Weighted clusters for the spin-1/2 Heisenberg model in a field on the pendant-spin star lattice, J = (1, 1, 1), h = 0.6

Spins 1/2 sit on the infinite star lattice with one extra site hanging from every site. Its 2D cell has twelve sites (A1 to A6, B1 to B6), and A6(0,−1) is A6 shifted by (0,−1) cells. Each cell's 15 bonds form three symmetry classes:
class 1, J₁ = 1: A1–A2, A1–A4, A2–A4, A3–A5, A3–A6, A5–A6 (making triangles)
class 2, J₂ = 1: A1–A6(0,−1), A2–A3, A4–A5(−1,0) (making dimers)
class 3, J₃ = 1: A1–B3, A2–B1, A3–B2, A4–B4, A5–B5, A6–B6 (to the pendant sites, making dimers)
H = Σ J Sᵢ·Sⱼ − h Σ Sᶻᵢ counts each bond once, with h = 0.6 and ħ = 1. Bound the ground-state energy per site, e.

Bounds are rounded outwards (lower ones down, upper ones up), and the levels in the term-by-term sum down. Unless stated otherwise, gaps and percentages come from the printed numbers.

Let c₁, c₂, c₃ be the means of ⟨S·S⟩ over each class and m(A), m(B) those of ⟨Sᶻ⟩ over each letter's sites. Then e = 0.5 c₁ + 0.25 c₂ + 0.5 c₃ − 0.3 m(A) − 0.3 m(B). Let each bond take the field 0.15 |J| from an A site and 0.6 |J| from a B site. One bond splits by its total Sᶻ, with levels −0.75, 0.25, 0.1, 0.4 in classes 1 and 2; −0.25 ± √0.300625, −0.125, 0.625 in class 3. Term by term, e ≥ −(3/4) × 0.75 − (1/2) × 0.7983 > −0.9617.

Any state bounds e from above. These repeat a unit along the given cell vectors, perhaps with commuting or disjoint gates on top, so that interval arithmetic can evaluate them on the infinite lattice.
optimized unit | repeated by | e ≤
twelve unentangled spins | (1,0) (0,1) | −0.3224
twelve spins with 15 commuting gates exp(−iθSᶻSᶻ), one a bond, in local axes | (1,0) (0,1) | −0.4230
one 12-site cluster | (1,0) (0,1) | −0.4306
one 12-site cluster joined by two 4-site gates | (1,0) (0,1) | −0.4462

For Anderson's cluster bound, spread one cell's total couplings, 6 for c₁, 3 for c₂, 6 for c₃, −3.6 for m(A) and −3.6 for m(B), over the matching terms in a cluster, to make an operator W. Averaged over its symmetry copies, ⟨W⟩ = 12e in the ground state, so e ≥ λ/12 for its lowest eigenvalue λ. The weights can be tuned, and other terms added with weights that cancel over equivalent places, since neither changes that average. These are six of 48 clusters tried with tuned weights, each the best trade-off of bound and simplicity in its size range, except V, picked as a weaker contrast:
I, A1 with its four neighbours and one further site: A1, A6(0,−1), B3, B6(0,−1), A2, A4
II, a class-2 bond with its six neighbours: A1, A6(0,−1), B3, B6(0,−1), A2, A4, A3(0,−1), A5(0,−1)
III, B1 with its one neighbour and eight further sites: B1, A2, A1, A4, B3, B4, A5(−1,0), A6(0,−1), B5(−1,0), B6(0,−1)
IV, a class-1 triangle with its six neighbours and three further sites: A1, A2, A4, B1, B3, B4, A3, A5(−1,0), A6(0,−1), B2, B5(−1,0), B6(0,−1)
V, a class-2 bond with its six neighbours and four further sites: A1, A6(0,−1), B3, B6(0,−1), A2, A4, A3(0,−1), A5(0,−1), A3, A2(0,−1), A5(−1,0), A4(1,−1)
VI, A1 with its four neighbours and nine further sites: A1, A6(0,−1), B3, B6(0,−1), A2, A4, A3(0,−1), A5(0,−1), B1, B4, A3, A5(−1,0), B2, B5(−1,0)

The table has certified lower bounds on e, with the number of free weights in brackets. The gap is from a row's best bound to the best trial state's energy, relative to that energy's magnitude, 0.4462.
cluster | sites | bonds by class | equal weights | tuned weights | added pair terms | added three-site terms | gap | seconds
I | 6 | 3+1+2 | −0.5346 | −0.4799 (5) | −0.4749 (11) | −0.4743 (20) | 6.3% | 0.4
II | 8 | 6+1+2 | −0.5389 | −0.4744 (2) | −0.4722 (4) | −0.4721 (5) | 5.8% | 1
III | 10 | 3+2+5 | −0.4813 | −0.4684 (7) | −0.4616 (29) | −0.4576 (123) | 2.6% | 5
IV | 12 | 3+3+6 | −0.4742 | −0.4632 (3) | −0.4583 (7) | −0.4564 (15) | 2.3% | 3
V | 12 | 6+5+2 | −0.6057 | −0.4740 (4) | −0.4687 (14) | −0.4665 (40) | 4.5% | 12
VI | 14 | 6+3+6 | −0.4886 | −0.4613 (14) | −0.4559 (72) | not run | 2.2% | 35
On VI, tuned weights close 64% of the gap from −0.4886 and added pair terms 13%. The 10 sites of III beat the 12 of V by 0.0089.

Number the sites of IV from 1 to 12. Each row's terms share its weight evenly.
for | terms | equal weight | mean in a ground state of that W | tuned weight
c₁ | 1–2, 1–3, 2–3 | 6 | −0.214 | 6
c₂ | 1–9, 2–7, 3–8 | 3 | −0.265 | 3
c₃ | 1–5, 2–4, 3–6 | 3 | −0.376 | 4.4
c₃ | 7–10, 8–11, 9–12 | 3 | −0.628 | 1.6
m(A) | 1, 2, 3 | −1.8 | 0.009 | −2.8
m(A) | 7, 8, 9 | −1.8 | 0.002 | −0.8
m(B) | 4, 5, 6 | −1.8 | 0.252 | −2.5
m(B) | 10, 11, 12 | −1.8 | 0.070 | −1.1
Equal weights let c₃ be −0.628 on 7–10 but −0.376 on the equivalent 1–5. Tuning gives these two terms the weights 0.53 and 1.5, and both means become −0.402 in a mixture of the tuned W's lowest states. For total Sᶻ = −1, 0, 1, 2, 3, W's lowest levels are −4.6680, −5.4746, −5.5588, −5.5584, −5.4969, and no other sector goes below the least of them. With these rounded weights, interval Cholesky factorization proves W ≥ −5.5589, so e ≥ −0.4633. The table's −0.4632 comes from a separate certificate, with the weights tuned to seven decimals.

That optimum still tells apart operators that the lattice makes equivalent. Added terms equalize the sets (a), (b) and (c) in turn, each the best of up to four tried, using three of the four further free weights.
set | added terms | mean just before its turn | weight
(a) | SˣSˣ + SʸSʸ on 1–12, 2–10, 3–11 | 0.120 | −2.2
(a) | SˣSˣ + SʸSʸ on 4–7, 5–9, 6–8 | 0.171 | 2.2
(b) | SˣSˣ + SʸSʸ on 1–5, 2–4, 3–6 | −0.312 | 2.9
(b) | SˣSˣ + SʸSʸ on 7–10, 8–11, 9–12 | −0.325 | −2.9
(c) | Sᶻ₁Sᶻ₁₂, Sᶻ₂Sᶻ₁₀, Sᶻ₃Sᶻ₁₁ | 0.024 | −0.7
(c) | Sᶻ₄Sᶻ₇, Sᶻ₆Sᶻ₈, Sᶻ₅Sᶻ₉ | 0.033 | 0.7
The eight earlier weights are now 6, 3, 3, 3, −2.2, −1.4, −2.2, −1.4. With this rounding, W ≥ −5.4997, so e ≥ −0.4584, a gain of 0.0049. With unrounded weights, the three steps bring 50%, 44% and 5% of the gain (99% in all, owing to rounding). The table's −0.4583 comes from a separate certificate, with all seven free weights tuned to seven decimals.

The best lower bound is the table's entry for VI with added pair terms, whose certificate isn't printed. So −0.4559 ≤ e ≤ −0.4462, which is 0.1238 to 0.1335 below the unentangled state's −0.3224. Diagonalizing 12 sites with periods (1,0) (0,1) gives an uncertified −0.4533.
uncertified mean | optimum of cluster VI | best trial state | difference × coefficient in e
c₁ | −0.1735 | −0.1534 | 0.0101
c₂ | −0.3372 | −0.3063 | 0.0077
c₃ | −0.4281 | −0.4671 | −0.0195
m(A) | 0.0087 | 0.0119 | −0.0010
m(B) | 0.2271 | 0.1862 | 0.0123
The last column adds up to 0.0096, which differs from cluster VI's gap of 0.0097 owing to rounding.

Retuning cluster IV, without added terms, at other values of h gives these bounds, beside some of its uncertified means:
h | e ≥ | m(A) | m(B)
0 | −0.4470 | 0.00 | 0.00
0.2 | −0.4477 | 0.002 | 0.02
0.4 | −0.4508 | 0.004 | 0.04
0.8 | −0.5016 | 0.06 | 0.43
1 | −0.5512 | 0.06 | 0.44
1.4 | −0.6512 | 0.06 | 0.44
Used as a trial state at another h, the original ground state has energy e + (−0.5 m(A) − 0.5 m(B))(h − 0.6), which can't be below that row's bound. Since e ≤ −0.4462, h = 1.4 gives 0.5 m(A) + 0.5 m(B) ≤ (−0.6512 + 0.4462)/(−0.8) ≤ 0.257 and h = 0 gives 0.5 m(A) + 0.5 m(B) ≥ (−0.4470 + 0.4462)/0.6 ≥ −0.002.